Consistent marginals for the spin-1 XYZ chain

Each site n ∈ ℤ has a spin Sₙ of length 1 (ħ = 1), and

H = Σₙ [SˣₙSˣₙ₊₁ + 0.5 SʸₙSʸₙ₊₁ + 1.5 SᶻₙSᶻₙ₊₁].

Bound the ground-state energy per site, e, by requiring a cluster's density matrix to look translation invariant.

Gaps and percentages come from the printed, rounded numbers, unless stated otherwise.

On S₁S₂S₃, sharing each term equally among its copies gives

K = (1/2) (Sˣ₁Sˣ₂ + Sˣ₂Sˣ₃) + (1/4) (Sʸ₁Sʸ₂ + Sʸ₂Sʸ₃) + (3/4) (Sᶻ₁Sᶻ₂ + Sᶻ₂Sᶻ₃),

whose translates add up to H. The sectors of K begin at −1.7206 for even parity of the number of steps down from all spins up and −1.409 for odd. The lowest is a root of 16λ⁴ − 53λ² + 6λ + 27. So e ≥ −1.7206 (bounds are verified and rounded outwards). Averaged over translations, the true state has the same reduced density matrix (marginal) on S₁S₂ and S₂S₃, and minimizing ⟨K⟩ under that condition raises the bound to −1.6971. To see what matters, each row below requires one more operator to have the same mean on all its copies in the cluster. Each was picked for its gain and simplicity, from up to 13 tried at that step.

operator | copies' means in the previous optimal density matrix | e ≥ | part of the full gain so far
(Sᶻₙ)² | 0.905, 0.858, 0.905 | −1.7016 | 81%
(Sˣₙ)² | 0.654, 0.610, 0.654 | −1.6971 | 100%

The multipliers of these conditions add terms that cancel between translates. Rounded, they give the certificate

K′ = 0.5 Sˣ₁Sˣ₂ + 0.5 Sˣ₂Sˣ₃ + 0.25 Sʸ₁Sʸ₂ + 0.25 Sʸ₂Sʸ₃ + 0.75 Sᶻ₁Sᶻ₂ + 0.75 Sᶻ₂Sᶻ₃ + 0.3 (Sᶻ₁)² − 0.6 (Sᶻ₂)² + 0.3 (Sᶻ₃)² + 0.1 (Sˣ₁)² − 0.2 (Sˣ₂)² + 0.1 (Sˣ₃)².

The sectors of K′ begin at −1.6976 for even parity and −1.547 for odd. So e ≥ −1.6976. The last row's −1.6971 uses the multipliers before rounding, in a separate certificate.

On S₁…S₄, equal shares give −1.6983, and equal marginals on S₁S₂S₃ and S₂S₃S₄ give −1.66441.

operator | copies' means in the previous optimal density matrix | e ≥ | part of the full gain so far | lost if only this row is dropped (from unrounded values)
SᶻₙSᶻₙ₊₁ | −0.86, −0.77, −0.86 | −1.6683 | 89% | 1%
(Sˣₙ)² | 0.637, 0.584, 0.584, 0.637 | −1.6656 | 96% | under 0.1%
SˣₙSˣₙ₊₁ | −0.301, −0.284, −0.301 | −1.6651 | 98% | 3%
(Sᶻₙ)² | 0.900, 0.895, 0.895, 0.900 | −1.6645 | 99.7% | 2%

Rounded, the multipliers of these conditions give

K″ = 0.2 Sˣ₁Sˣ₂ + 0.6 Sˣ₂Sˣ₃ + 0.2 Sˣ₃Sˣ₄ + 0.15 Sʸ₁Sʸ₂ + 0.2 Sʸ₂Sʸ₃ + 0.15 Sʸ₃Sʸ₄ + 0.35 Sᶻ₁Sᶻ₂ + 0.8 Sᶻ₂Sᶻ₃ + 0.35 Sᶻ₃Sᶻ₄ + 0.15 (Sᶻ₁)² − 0.15 (Sᶻ₂)² − 0.15 (Sᶻ₃)² + 0.15 (Sᶻ₄)².

The multiplier of (Sˣₙ)² rounds to zero. The sectors of K″ begin at −1.66573 for even parity and −1.554 for odd. So e ≥ −1.6658. The last row's −1.6645 uses the multipliers before rounding, and the full −1.66441 uses all the conditions, in separate certificates.

Matrix-product states of bond dimension χ give e ≤ −1.628 (χ = 2), −1.631 (χ = 4) and −1.632 (χ = 8 to 32). The best product state found has −1.500, so the correlation energy is about 0.132. The table's three lower bounds impose no condition, equal means for the terms of H, and equal marginals. The gap from the third to −1.632 is given relative to the correlation energy.

cluster | states | no condition | terms of H | marginals | gap | time
S₁S₂ | 9 | −2.057 | −2.057 | −2.057 | 322% | 0.4 s
S₁S₂S₃ | 27 | −1.7206 | −1.7206 | −1.6971 | 49% | 0.03 s
S₁…S₄ | 81 | −1.6983 | −1.665 | −1.66441 | 25% | 0.07 s
S₁…S₅ | 243 | −1.671 | −1.644 | −1.643 | 8.3% | 2 s

Hence −1.643 ≤ e ≤ −1.632. The lower bound comes from the marginals on S₁…S₅, by a separate certificate that is not printed. On S₁…S₅, operators outside H close 8% of the gap left at −1.644.

uncertified mean | optimum on 3 spins | on 5 | trial state
SˣₙSˣₙ₊₁ | −0.362 | −0.243 | −0.197
SʸₙSʸₙ₊₁ | −0.206 | −0.188 | −0.171
SᶻₙSᶻₙ₊₁ | −0.821 | −0.871 | −0.900
(Sᶻₙ)² | 0.886 | 0.918 | 0.936
(Sˣₙ)² | 0.628 | 0.570 | 0.550

The optimum has entropy under 0.01 bits on S₁S₂S₃ but 1.38 on S₁S₂, a drop that no translation-invariant state can have. On S₁…S₅ the drop is 1.3 bits.

With coefficient g on O = SᶻₙSᶻₙ₊₁, equal marginals within S₁…S₄ and freshly optimized trial states with χ ≤ 16 give:

g | e ≥ | e ≤ | product state | gap | ⟨O⟩ at the optimum | in the trial state
0.375 | −1.077 | −1.065 | −1.000 | 18% | −0.195 | −0.151
0.75 | −1.182 | −1.139 | −1.000 | 31% | −0.386 | −0.256
1.5 | −1.66441 | −1.632 | −1.500 | 25% | −0.839 | −0.900
2.25 | −2.3448 | −2.3353 | −2.2500 | 11% | −0.947 | −0.960
3 | −3.0673 | −3.0633 | −3.0000 | 6.3% | −0.974 | −0.978